Ising model on the lattice of corner-sharing octahedra, with J₁, J₂′, J₃ and h

The infinite lattice of corner-sharing octahedra consists of the integer points (x, y, z) with exactly one odd coordinate, with metric R² = x² + y² + z². Each site has a spin σ = ±1, and H = Σ J σᵢσⱼ − Σ h σᵢ, counting each pair once, with couplings labelled by symmetry class.

class | R² | example | pairs per site
1 | 2 | (1,0,0) to (0,1,0) | 4
2′ | 4 | (−1,0,0) to (1,0,0), ends share 4 class-1 neighbours | 1
3 | 6 | (2,1,0) to (0,0,1) | 8

Bound the ground-state energy per site, E₀, for (J₁, J₂′, J₃, h) = (4, 1, 1, 1), (4, 2, 1, 49), (4, −1, −1, 1), (−8, 1, 3, 11), (6, 6, −3, 4) and (2, 2, −1, 9).

With spatial averages M = ⟨σ⟩ and C = ⟨σᵢσⱼ⟩, the energy per site is E = 4J₁C₁ + J₂′C₂′ + 8J₃C₃ − hM. An inequality that holds in every state of a small cluster can be averaged over all the cluster's symmetry images. That makes it a linear constraint on these moments in any configuration, periodic or not. Below, a, b, c, … are the values on a cluster's sites, in order, and brackets give the classes of their pairs. Each step adds a constraint that the last optimum violates, and minimizes E again. The steps were picked from a wider search, with the final certificate known.

For (4, 1, 1, 1), E = −M + 16C₁ + C₂′ + 8C₃. Term by term, E ≥ −26 at the moments (M, C₁, C₂′, C₃) = (1, −1, −1, −1).
On the pair a (−1,0,0), b (1,0,0) [in class 2′], L₁ = ⟨(1−a)(1−b)⟩ = 1 − 2M + C₂′ ≥ 0. It was −2 at the last optimum; now linear programming gives E ≥ −25 at (0, −1, −1, −1).
On the equilateral triangle a (1,0,0), b (0,1,0), c (0,0,1) [all pairs in class 1], ⟨(a+b+c)²⟩ = 3 + 6C₁ ≥ 1, as the sum is odd, so L₂ = 1 + 3C₁ ≥ 0. It was −2; now E ≥ −43/3 at (0, −1/3, −1, −1).
On (1,2,0), (0,0,1), (2,1,2) [all pairs in class 3], (a+b+c)² ≥ 1 gives L₃ = 1 + 3C₃ ≥ 0. It was −2; now E ≥ −9 at (0, −1/3, −1, −1/3).
On (−1,0,0), (1,0,0), (0,2,1) [ab in class 2′; ac, bc in 3], (a+b+c)² ≥ 1 gives L₄ = 1 + C₂′ + 2C₃ ≥ 0. It was −2/3; now E ≥ −26/3 at (1/3, −1/3, −1/3, −1/3).
On the tetrahedron a (−1,0,0), b (1,0,0), c (0,1,0), d (0,0,1) [ac, ad, bc, bd, cd in 1; ab in 2′], ⟨(a+b+c+d−1)²⟩ = 5 − 8M + 10C₁ + 2C₂′ ≥ 1, so L₅ = 2 − 4M + 5C₁ + C₂′ ≥ 0. It was −4/3; now E ≥ −25/3 at (0, −1/3, −1/3, −1/3).
On a (2,0,−1), b (0,−1,0), c (1,0,0), d (0,1,0), e (2,0,1) [ac, bc, cd, ce in 1; ae, bd in 2′; ab, ad, be, de in 3], ⟨(a+b+c+d+e)²⟩ = 5 + 8C₁ + 4C₂′ + 8C₃ ≥ 1, so L₆ = 1 + 2C₁ + C₂′ + 2C₃ ≥ 0. It was −2/3; now E ≥ −47/6 at (1/6, −1/3, 1/3, −1/3).
On the regular octahedron a (0,0,−1), b (0,−1,0), c (−1,0,0), d (1,0,0), e (0,1,0), f (0,0,1) [ab, ac, ad, ae, bc, bd, bf, ce, cf, de, df, ef in 1; af, be, cd in 2′], ⟨(a+b+c+d+e+f−1)²⟩ = 7 − 12M + 24C₁ + 6C₂′ ≥ 1, so L₇ = 1 − 2M + 4C₁ + C₂′ ≥ 0. It was −1/3; now E ≥ −23/3 at (0, −1/3, 1/3, −1/3).
The certificate is E + 23/3 = (13/3)L₂ + (7/3)L₃ + (1/2)L₆ + (1/2)L₇, in which no term is negative. From above, a search of periodic cells suggests σ = −1 only at (1,0,0), (0,1,0), (0,1,2), with periods (2,2,0), (2,0,2), (0,2,2) (6-site cell). Per cell 16 of 24, 2 of 6 and 32 of 48 pairs are antiparallel, which matches the optimum, so E₀ = −23/3.
Relative to the ordering energy (a uniformly random configuration’s energy minus this one’s), 23/3, the gap went 239%, 226%, 87%, 17%, 13%, 8.7%, 2.2%, 0, and dropping one constraint reopens it to 83% (L₂), 30% (L₃), 4.3% (L₆) or 2.2% (L₇). For general couplings the multipliers are (4J₁ − 2J₂′ − h)/3 on L₂, (8J₃ + h − 2J₂′)/3 on L₃, (2J₂′ − h)/2 on L₆ and h/2 on L₇. Varying h alone, the proof holds for 0 ≤ h ≤ 2. Above 2 the structure is beaten by σ = −1 only where z ≡ 1 mod 2 (3-site cell), with moments (1/3, −1/3, 1, −1/3).

For (4, 2, 1, 49), E = −49M + 16C₁ + 2C₂′ + 8C₃. With L₁ to L₇, E ≥ −697/15 at (1, 1/5, 1, −1/3).
On (1,0,0), (0,1,0) [in class 1], L₈ = ⟨(1−a)(1−b)⟩ = 1 − 2M + C₁ ≥ 0. It was −4/5; now E ≥ −101/3 at (1, 1, 1, −1/3).
On (2,1,0), (0,0,1) [in class 3], L₉ = ⟨(1−a)(1−b)⟩ = 1 − 2M + C₃ ≥ 0. It was −4/3; now E ≥ −49/2 at (1/2, 0, 0, 0).
On a (0,−1,0), b (−1,0,0), c (1,0,0), d (0,1,0), e (0,0,1) [ab, ac, ae, bd, be, cd, ce, de in 1; ad, bc in 2′], ⟨(a+b+c+d+e−2)²⟩ = 9 − 20M + 16C₁ + 4C₂′ ≥ 1, so L₁₀ = 2 − 5M + 4C₁ + C₂′ ≥ 0. It was −1/2; now E ≥ −121/5 at (3/5, 1/5, 1/5, 1/5).
On the sites of L₇, ⟨(a+b+c+d+e+f−3)²⟩ = 15 − 36M + 24C₁ + 6C₂′ ≥ 1, so L₁₁ = 7 − 18M + 12C₁ + 3C₂′ ≥ 0. It was −4/5; now E ≥ −24 at (2/3, 1/3, 1/3, 1/3).
The certificate is E + 24 = (5/4)L₁ + 13L₈ + 8L₉ + (1/4)L₁₁. Take σ = −1 only at (0,1,0), with periods (2,2,0), (2,0,2), (0,2,2) (6-site cell). Per cell 8 of 24, 2 of 6 and 16 of 48 pairs are antiparallel, which matches the optimum, so E₀ = −24.
Relative to the ordering energy, 24, the gap went 94%, 40%, 2.1%, 0.83%, 0, and dropping one constraint reopens it to 6.9% (L₁), 18% (L₈), 40% (L₉) or 0.83% (L₁₁). As M = 2/3 − (1/4)L₁ − L₈ + (1/12)L₁₁, any configuration within ε of E₀ has 2/3 − (1/5)ε ≤ M ≤ 2/3 + (1/3)ε.

For (4, −1, −1, 1), E = −M + 16C₁ − C₂′ − 8C₃. With L₁ to L₁₁, E ≥ −44/3 at (1/3, −1/3, 1, 1).
On (2,1,0), (1,2,0), (0,0,1) [ab in 1; ac, bc in 3], (a+b−c)² ≥ 1 gives L₁₂ = 1 + C₁ − 2C₃ ≥ 0. It was −4/3; now E ≥ −28/3 at (1/3, −1/3, 1, 1/3).
The certificate is E + 28/3 = (23/6)L₂ + (1/2)L₈ + 4L₁₂ + (1 − C₂′). Take σ = −1 only where 2x + z ≡ 0 mod 4 (6-site cell). Per cell 16 of 24, 0 of 6 and 16 of 48 pairs are antiparallel, which matches the optimum, so E₀ = −28/3.
Relative to the ordering energy, 28/3, the gap went 57%, 0, and dropping one constraint reopens it to 71% (L₂) or 57% (L₁₂). Dropping just L₈ costs nothing. For general couplings the multipliers are (8J₁ + 8J₃ − h)/6 on L₂, h/2 on L₈, −4J₃ on L₁₂ and −J₂′ on (1 − C₂′). Varying J₃ alone, the proof holds for −31/8 ≤ J₃ ≤ 0. Below −31/8 the structure is beaten by σ = +1 everywhere, with moments (1, 1, 1, 1). Above 0 it is beaten by σ = −1 only where z ≡ 1 mod 2 (3-site cell), with moments (1/3, −1/3, 1, −1/3).

For (−8, 1, 3, 11), E = −11M − 32C₁ + C₂′ + 24C₃. With L₁ to L₁₂, E ≥ −44 at (1/3, 1, −1/3, −1/3).
On (1,0,0), (2,1,0), (0,0,1) [ab, ac in 1; bc in 3], (b+c−a)² ≥ 1 gives L₁₃ = 1 − 2C₁ + C₃ ≥ 0. It was −4/3; now E ≥ −68/3 at (1/3, 1/3, −1/3, −1/3).
On the tetrahedron a (2,0,−1), b (0,−1,0), c (0,1,0), d (2,0,1) [ad, bc in 2′; ab, ac, bd, cd in 3], ⟨(a+b+c+d−1)²⟩ = 5 − 8M + 4C₂′ + 8C₃ ≥ 1, so L₁₄ = 1 − 2M + C₂′ + 2C₃ ≥ 0. It was −2/3; now E ≥ −22 at (1/3, 1/3, 1/3, −1/3).
On a (−1,0,0), b (1,0,0), c (0,1,0), d (2,1,0), e (0,0,1), f (2,0,1), g (0,2,1), k (0,1,2), l (1,2,2), add these lines, whose means follow the arrows:
  −2(a + b + d + f + g + k + l) → −14M
  ce + df − 2(ac + ae + bc + be) − 3(cg + ek) → −12C₁
  2ab → 2C₂′
  2(ag + ak + bg + bk) + cf + cl + de + dg + dl + el + fk + fl → 16C₃
Over 2⁹ states the least sum is −12, so L₁₅ = 6 − 7M − 6C₁ + C₂′ + 8C₃ ≥ 0. It was −2/3; now E ≥ −64/3 at (1/3, 1/3, 1, −1/3).
The certificate is E + 64/3 = (1/3)L₃ + 2L₉ + 13L₁₃ + L₁₅. Take σ = −1 only where z ≡ 0 mod 4 (6-site cell). Per cell 8 of 24, 0 of 6 and 32 of 48 pairs are antiparallel, which matches the optimum, so E₀ = −64/3.
Relative to the ordering energy, 64/3, the gap went 106%, 6.3%, 3.1%, 0, and dropping one constraint reopens it to 0.45% (L₃), 71% (L₁₃) or 3.1% (L₁₅). Dropping just L₉ costs nothing. The simpler choice of σ = +1 everywhere has moments (1, 1, 1, 1), so the certificate's nonzero terms are L₃ = 4 and L₁₅ = 2, and it lies (1/3)·4 + 2 = 10/3 above the lower bound.

For (6, 6, −3, 4), E = −4M + 24C₁ + 6C₂′ − 24C₃. With L₁ to L₁₅, E ≥ −58/3 at (−2/3, −1/3, −1, 1/3).
On the sites of L₄, (a+b−c)² ≥ 1 gives L₁₆ = 1 + C₂′ − 2C₃ ≥ 0. It was −2/3; now E ≥ −50/3 at (−1/3, −1/3, −1/3, 1/3).
On a (0,0,−1), b (2,0,−1), c (1,−2,0), d (0,−1,0), e (2,−1,0), f (1,0,0), g (0,1,0), k (2,1,0), l (1,2,0), m (0,0,1), o (2,0,1), add:
  6(cd + ce + gl + kl) + 3(ad + af + ag + be + bf + bk + df + dm + ef + eo + fg + fk + fm + fo + gm + ko) → 72C₁
  7(am + bo) + 5(dg + ek) → 24C₂′
  −6(ac + ae + ak + al + bc + bd + bg + bl + cm + co + do + em + go + km + lm + lo) → −96C₃
  2(ab + mo) − 2(de + gk) → 0, in a further class 2, with R² = 4
  2(ao + bm) − 2(dk + eg) → 0, in a further class 4, with R² = 8
Over 2¹¹ states the least sum is −48, so L₁₇ = 2 + 3C₁ + C₂′ − 4C₃ ≥ 0. It was −2/3; now E ≥ −14 at (1/3, −1/9, 1/9, 4/9).
The certificate is E + 14 = 2L₇ + 4L₁₂ + 4L₁₇. Take σ = −1 only where 2x + z ≡ 0, 3 mod 4 (6-site cell). Per cell 16 of 24, 2 of 6 and 16 of 48 pairs are antiparallel, and the moments are (0, −1/3, 1/3, 1/3), so E₀ = −14.
Relative to the ordering energy, 14, the gap went 38%, 19%, 0, and dropping one constraint reopens it to 4.8% (L₇), 9.5% (L₁₂) or 19% (L₁₇). The simpler choice of σ = +1 everywhere has moments (1, 1, 1, 1), so the certificate's nonzero terms are L₇ = 4 and L₁₇ = 2, and it lies 2·4 + 4·2 = 16 above the lower bound.

For (2, 2, −1, 9), E = −9M + 8C₁ + 2C₂′ − 8C₃. With L₁ to L₁₇, E ≥ −8 at (2/3, 1/3, 1/3, 2/3).
On a (1,0,−2), b (0,0,−1), c (2,0,−1), d (1,−2,0), e (0,−1,0), f (2,−1,0), g (−1,0,0), k (1,0,0), l (0,1,0), m (2,1,0), o (1,2,0), p (0,0,1), r (2,0,1), s (1,0,2), add:
  −2(c + f + m + r) − 4g − 6(b + e + l + p) − 12k → −48M
  3(ab + bg + de + eg + gl + gp + lo + ps) + 2(ac + bk + ck + df + ek + fk + kl + km + kp + kr + mo + rs) + be + bl + ep + lp − (cf + cm + fr + mr) → 48C₁
  4(bp + el) + 2(cr + fm) → 12C₂′
  −2(ae + af + al + am + bd + bo + cd + co + dp + dr + es + fs + ls + ms + op + or) − 3(bf + bm + ce + cl + er + fp + lr + mp) → −56C₃
  bc + ef + lm + pr − (ak + dk + ko + ks) → 0, in class 2
  br + cp + em + fl − (ag + dg + go + gs) → 0, in class 4
  ar + cs + dm + fo − (cg + fg + gm + gr) → 0, in a further class 5, with R² = 10
Over 2¹⁴ states the least sum is −44, so L₁₈ = 11 − 12M + 12C₁ + 3C₂′ − 14C₃ ≥ 0. It was −4/3; now E ≥ −152/21 at (2/3, 1/3, 1/3, 4/7).
On a cluster of 14 sites, optimized weights (not listed), checked on all 2¹⁴ states, give L₁₉ = 15 − 16M + 16C₁ + 5C₂′ − 20C₃ ≥ 0. It was −2/21; now E ≥ −65/9 at (17/27, 7/27, 11/27, 5/9).
The certificate is E + 65/9 = (2/3)L₈ + (1/18)L₁₁ + (1/3)L₁₈ + (1/6)L₁₉. Take σ = −1 only at (0,0,−1), (2,1,0), (0,3,0), (0,0,1), (1,2,2), (3,2,2), with periods (4,0,0), (2,4,0), (2,0,4) (24-site cell). Per cell 48 of 96, 4 of 24 and 48 of 192 pairs are antiparallel, and the moments are (1/2, 0, 2/3, 1/2), so −65/9 ≤ E₀ ≤ −43/6. The gap, (1/6)·(1/3) = 1/18, comes from L₁₉ = 1/3. The search did not close it.
Relative to the ordering energy, 43/6, the gap went 12%, 1.0%, 0.78%, and dropping one constraint widens it to 1.9% (L₈), 1.3% (L₁₁), 1.7% (L₁₈) or 1.0% (L₁₉). The simpler choice of σ = −1 only where 5x + 3y + z ≡ 1 mod 12 (18-site cell) has moments (2/3, 1/3, 1/3, 5/9), so the certificate's nonzero terms are L₁₈ = 2/9 and L₁₉ = 2/9, and it lies (1/3)·(2/9) + (1/6)·(2/9) = 1/9 above the lower bound.

The searches whose results were kept took 3 s.